Extinction rate of a population with infection, hopping and death by crowding

Each site of an infinite chain is empty (0) or holds a particle (1). Strings of adjacent sites change as follows:
1 → 0 at rate 1
10 → 11 and 01 → 11 at rate 0.5 each
10 → 01 and 01 → 10 at rate 0.5 each
111 → 101 at rate 0.5
Bound the gap α above the empty state: the supremum of the rates at which the mean particle number decays exponentially from every finite start.

Bounds are rounded outwards (lower ones down, upper ones up). The percentage width comes from the printed bounds.

Let [w] count the occurrences of a pattern w, with * for any site, and let a prime denote the expected rate of change. Empty sites can be eliminated, as in [10] = [1] − [11]. Then
[1]′ = −[11] − 0.5[111]
[11]′ = [1] − 4[11] + 2[1*1] − 2[111]
[1*1]′ = 2[11] − 4[1*1] − [111] + 2[1**1] − 0.5[1*11] − 0.5[11*1] − [1111]
[111]′ = [11] + [1*1] − 6.5[111] + [1*11] + [11*1] − 2[1111]

Lower bounds. These equations need not close. It is enough to find a combination F, at least a multiple of the particle number, with F′ ≤ −γF in every finite configuration; then α ≥ γ.
- F = [1] has F′ = −[11] − 0.5[111]. On the configurations 1, 11, 101, 111, 1001, 1011, 1101, 1111, −F′/F is 0, 0.50, 0, 0.83, 0, 0.33, 0.33, 1.00. In general −F′ = [11] + 0.5[111] ≥ 0, which does not show decay.
- F = 15[1] − 4[11] = 11[1] + 4[01] has F′ = −4[1] + [11] − 8[1*1] + 0.5[111]. On the configurations 1, 11, 101, 111, 1001, 1011, 1101, 1111, −F′/F is 0.27, 0.27, 0.53, 0.47, 0.27, 0.46, 0.46, 0.58. In general −F′ − 0.26F = 0.1[1] + 0.04[11] + 8[101] + 7.5[111] ≥ 0, so α ≥ 0.26.
- F = 30[1] − 11[11] − 5[1*1] + 2[111] = 16[1] + 9[01] + 5[001] + 3[011] has F′ = −11[1] + 6[11] − [111] − 10[1**1] + 4.5[1*11] + 4.5[11*1] + [1111]. On the configurations 1, 11, 101, 111, 1001, 1011, 1101, 1111, −F′/F is 0.37, 0.33, 0.40, 0.34, 0.53, 0.44, 0.44, 0.35. In general −F′ − 0.32F = 0.16[1] + 2.84[101] + 0.72[111] + 1.24[0010] + 10[1001] + 4.26[1011] + 5.5[1101] ≥ 0, so α ≥ 0.32.

Upper bounds. Ending the process once its particles span more than 3 sites only speeds the decay. The shapes 1, 11, 101, 111 then have the generator G = [[−2,1,0,0], [2,−4,1,1], [2,1,−6,1], [0,2,1.5,−5.5]]. The vector f = (36, 40, 27, 26) has −Gf = (32, 35, 24, 22.5) ≤ 0.889f, so α ≤ 0.889. Widths 2, 4, 6, 9, 12 with f optimized give 1.27, 0.685, 0.506, 0.421, 0.397 (the last in 4 s).

An F with F′ ≥ −γF likewise gives α ≤ γ. Linear programs over the patterns up to each length, verified in integers, give:
length | α ≥ | α ≤ | seconds
1 | none | 1.50 | 0.2
2 | 0.267 | 0.879 | 0.2
3 | 0.354 | 0.587 | 0.2
4 | 0.375 | 0.497 | 0.3
5 | 0.382 | 0.452 | 0.4
6 | 0.384 | 0.427 | 0.7
8 | 0.386 | 0.403 | 12

So 0.386 ≤ α ≤ 0.397, a width of 2.8% of the upper bound. Of the lengths tried, 2 is the first to prove exponential extinction.